Ground-state bootstrap of coupled anharmonic modes

On the whole of ℝ³, with ħ = 1, H = ½(p_x² + p_y² + p_z²) + V and
  V = 0.1x⁴ + 0.1y⁴ + 0.5z² + 0.1x²z² + 0.25xy − 0.5yz.
Bound the ground energy E₀ on both sides.

Bounds, including derived ones, are rounded outwards (lower ones down, upper ones up). Widths, growth factors and percentages come from the printed numbers, and keep two significant digits.

The ground state is invariant under (x, y, z) → (−x, −y, −z). The partial derivatives of V are
  V_x = 0.4x³ + 0.2xz² + 0.25y
  V_y = 0.4y³ + 0.25x − 0.5z
  V_z = 0.2x²z − 0.5y + z
Stationarity, ⟨[H, O]⟩ = 0, gives
  O = xp_x: ⟨p_x²⟩ = 0.4⟨x⁴⟩ + 0.2⟨x²z²⟩ + 0.25⟨xy⟩
  O = yp_y: ⟨p_y²⟩ = 0.4⟨y⁴⟩ + 0.25⟨xy⟩ − 0.5⟨yz⟩
  O = zp_z: ⟨p_z²⟩ = 0.2⟨x²z²⟩ − 0.5⟨yz⟩ + ⟨z²⟩
  O = xp_y − yp_x: −0.4⟨x³y⟩ + 0.4⟨xy³⟩ − 0.2⟨xyz²⟩ + 0.25⟨x²⟩ − 0.5⟨xz⟩ − 0.25⟨y²⟩ = 0
  O = xp_z − zp_x: −0.2⟨x³z⟩ − 0.2⟨xz³⟩ − 0.5⟨xy⟩ + ⟨xz⟩ − 0.25⟨yz⟩ = 0
So E₀ = ⟨ε⟩, with ε = 0.3x⁴ + 0.3x²z² + 0.3y⁴ + 0.5xy − yz + z².

Every state has ⟨O†O⟩ ≥ 0, and the ground state also has ⟨O†[H, O]⟩ ≥ 0, as O cannot lower its energy. For O = ∂_x + W, with a polynomial W, these are ⟨P⟩ ≥ 0 and ⟨N⟩ ≥ 0, where
  P = xV_x + W² − W_x, N = ½V_xx − 2WV_x + 0.5|∇W|², and likewise in the other variables.

From below:
  O = ∂_x + 0.6x + 0.2y: P₁ = 0.4x⁴ + 0.2x²z² + 0.36x² + 0.49xy + 0.04y² − 0.6
  O = ∂_y + 0.2x + 0.6y − 0.3z: P₂ = 0.4y⁴ + 0.04x² + 0.49xy − 0.12xz + 0.36y² − 0.86yz + 0.09z² − 0.6
  O = ∂_z − 0.3y + 0.9z: P₃ = 0.2x²z² + 0.09y² − 1.04yz + 1.81z² − 0.9
  ε − 0.5P₁ − 0.5P₂ − 0.5P₃ = 0.1x⁴ + 0.1x²z² + 0.1y⁴ − 0.2x² + 0.01xy + 0.06xz − 0.245y² − 0.05yz + 0.05z² + 1.05
This equals 0.75 + Σ vᵀGv, where the positive pivots of G's Gaussian elimination show that it is a sum of squares:
  v = (y², xz, x², 1), G = [0.1, 0, 0, −0.13; 0, 0.1, 0, 0.0354; 0, 0, 0.1, −0.10205; −0.13, 0.0354, −0.10205, 0.3], pivots ≈ 0.10, 0.10, 0.10, 0.014
  v = (z, y, x), G = [0.05, −0.025, −0.0054; −0.025, 0.015, 0.005; −0.0054, 0.005, 0.0041], pivots ≈ 0.050, 0.0025, 0.0014
Hence E₀ ≥ 0.75.

Give weight 1 to x, y and z and weight 2 to each momentum. Both conditions, for all O up to a total weight, and stationarity, for products of two such O, form a semidefinite program in the moments. Its least and greatest ⟨H⟩ bound E₀, and its duals are checked exactly. The width between the bounds is relative to the zero-point energy, E₀ − min V ≈ 1.26.

constraints | free moments | lower | upper | width | seconds
⟨V⟩ with position moments only | 21 | −0.1703 | none | — | 0.08
weight 2, without ⟨O†[H, O]⟩ ≥ 0 | 18 | 0.80 | none | — | 0.1
weight 2 (13 operators) | 18 | 0.80 | 1.46 | 0.52 | 0.2
weight 3 (32 operators) | 52 | 1.0857 | 1.124 | 0.030 | 1
weight 4 (71 operators) | 109 | 1.088855 | 1.08947 | 4.9×10⁻⁴ | 11
weight 5 (140 operators) | 225 | 1.08887660 | 1.0888779 | 1.0×10⁻⁶ | 160

Trial states give E₀ ≤ 1.150 (Hartree product) and E₀ ≤ 1.08887667 (24 oscillator states a variable). The bootstrap's upper bound passes the first at weight 3.

With constraints left out at weight 4, each bound's distance from the opposite end of the best interval, [1.08887660, 1.08887667], grows by the factor in brackets:

restriction | lower | upper
momenta appear in no product | 1.0824 (×300) | 1.34 (×420)
no O above weight 2 mixes variables | 1.0862 (×120) | 1.101 (×20)
no O above weight 2 mixes three variables | 1.088853 (×1.1) | 1.08957 (×1.2)
⟨O†O⟩ only without momenta | 1.002 (×4000) | 1.131 (×71)
no O of weight 4 acts on x | 1.08791 (×45) | 1.102 (×22)

The same constraints bound other means. The further columns are uncertified.

mean of | certified at weight 4 | a loose optimum at weight 2, without ⟨O†[H, O]⟩ ≥ 0 | Hartree product state
x² | [0.6123, 0.6135] | 1.01 | 0.59
y² | [0.7249, 0.7285] | 1.26 | 0.62
z² | [0.54640, 0.54711] | 0.69 | 0.47
xy | [−0.1385, −0.1366] | −0.47 | 0 within 10⁻⁴
yz | [0.2002, 0.2018] | 0.45 | 0 within 10⁻⁴
xz | [−0.04761, −0.04678] | −0.19 | 0 within 10⁻⁴
x⁴ | [1.0156, 1.0172] | 1.03 | 0.94
p_x² | [0.43590, 0.43620] | 0.30 | 0.43

The covariance of x and y is in [−0.1385, −0.1366], so they are anticorrelated. O = −0.58x + y + 0.59z + 0.02x³ − 0.02x²y has zero mean, ⟨O[H, O]⟩ ≤ 0.8085 and ⟨O²⟩ ≥ 1.4893, so E₁ − E₀ ≤ 0.543 (diagonalization gives 0.534). A Gaussian with variances 0.57, 0.59 and 0.47 gives E₀ ≤ 1.1609, above the best upper bound by 5.7% of the zero-point energy.